A sum of squares for free fermions on an infinite ladder with crossed diagonals

The c are fermion operators, and n = c†c. The number of particles is free. H is the sum of h over all shifts of the site numbers by multiples of 2. Enclose the ground-state energy per cell, e₀, for
  h = −2n₁ − 2n₂ + (c†₁c₂ + c†₁c₃ + c†₁c₄ + c†₂c₃ + c†₂c₄ + h.c.)

The aim is to write the energy as a constant plus squares A†A, whose means cannot be negative. H is unchanged by complex conjugation and shifts. Average the ground state over the group that these generate, and write ≃ between operators that then have equal means. Then h ≃ −2n₁ − 2n₂ + 2c†₁c₂ + 2c†₁c₃ + 2c†₁c₄ + 2c†₂c₃ + 2c†₂c₄. Take
  A₁ = c₁ + c₂ + c₃ + c₄ + c₅ + c₆
    A₁†A₁ = n₁ + n₂ + n₃ + n₄ + n₅ + n₆ + (c†₁c₂ + c†₁c₃ + c†₁c₄ + c†₁c₅ + c†₁c₆ + c†₂c₃ + c†₂c₄ + c†₂c₅ + c†₂c₆ + c†₃c₄ + c†₃c₅ + c†₃c₆ + c†₄c₅ + c†₄c₆ + c†₅c₆ + h.c.) ≃ 3n₁ + 3n₂ + 6c†₁c₂ + 4c†₁c₃ + 4c†₁c₄ + 2c†₁c₅ + 2c†₁c₆ + 4c†₂c₃ + 4c†₂c₄ + 2c†₂c₅ + 2c†₂c₆
  A₂ = c†₁ + c†₂ − 2c†₃ − 2c†₄ + c†₅ + c†₆
    A₂†A₂ = 12 − n₁ − n₂ − 4n₃ − 4n₄ − n₅ − n₆ − (c†₁c₂ − 2c†₁c₃ − 2c†₁c₄ + c†₁c₅ + c†₁c₆ − 2c†₂c₃ − 2c†₂c₄ + c†₂c₅ + c†₂c₆ + 4c†₃c₄ − 2c†₃c₅ − 2c†₃c₆ − 2c†₄c₅ − 2c†₄c₆ + c†₅c₆ + h.c.) ≃ 12 − 6n₁ − 6n₂ − 12c†₁c₂ + 8c†₁c₃ + 8c†₁c₄ − 2c†₁c₅ − 2c†₁c₆ + 8c†₂c₃ + 8c†₂c₄ − 2c†₂c₅ − 2c†₂c₆
  A₃ = c†₁ − c†₂
    A₃†A₃ = 2 − n₁ − n₂ + (c†₁c₂ + h.c.) ≃ 2 − n₁ − n₂ + 2c†₁c₂
Let W = A₁†A₁ + A₂†A₂ + 9A₃†A₃, and compare it with the energy term by term:
operator | coefficient in W | in 6h
c†₁c₂ | 6 − 12 + 9·2 = 12 | 12
c†₁c₃ | 4 + 8 = 12 | 12
c†₁c₄ | 4 + 8 = 12 | 12
c†₂c₃ | 4 + 8 = 12 | 12
c†₂c₄ | 4 + 8 = 12 | 12
n₁ | 3 − 6 + 9·(−1) = −12 | −12
n₂ | 3 − 6 + 9·(−1) = −12 | −12
c†₁c₅ | 2 − 2 = 0 | 0
c†₁c₆ | 2 − 2 = 0 | 0
c†₂c₅ | 2 − 2 = 0 | 0
c†₂c₆ | 2 − 2 = 0 | 0
1 | 12 + 9·2 = 30 | 0
So 6h ≃ W − 30. As ⟨W⟩ ≥ 0, e₀ ≥ −5.

For an upper bound, take the state (unnormalized; a ket lists its sites' occupations, and its own creation operators stand in the order of those sites), repeated every four sites:
  |1110⟩ − |1101⟩ + |1011⟩ − |0111⟩ on sites 1, 2, 3 and 4, with ⟨c†₁c₂⟩ = ⟨c†₁c₃⟩ = ⟨c†₁c₄⟩ = ⟨c†₂c₃⟩ = ⟨c†₂c₄⟩ = ⟨c†₃c₄⟩ = −1/4, ⟨n₁⟩ = ⟨n₂⟩ = ⟨n₃⟩ = ⟨n₄⟩ = 3/4
The blocks are created one after another. Between two of them, hopping has mean 0, and densities are independent. For two cells, this gives 12·(−1/4) = −3 from the hopping and −8·(3/4) = −6 from the site terms. So per cell ⟨h⟩ = −9/2 = −4.5.

Hence −5 ≤ e₀ ≤ −4.5, a gap of 33% of the energy that the trial state gains by hopping (1.5 per cell). A ring of 12 sites gives −4.833 (uncertified).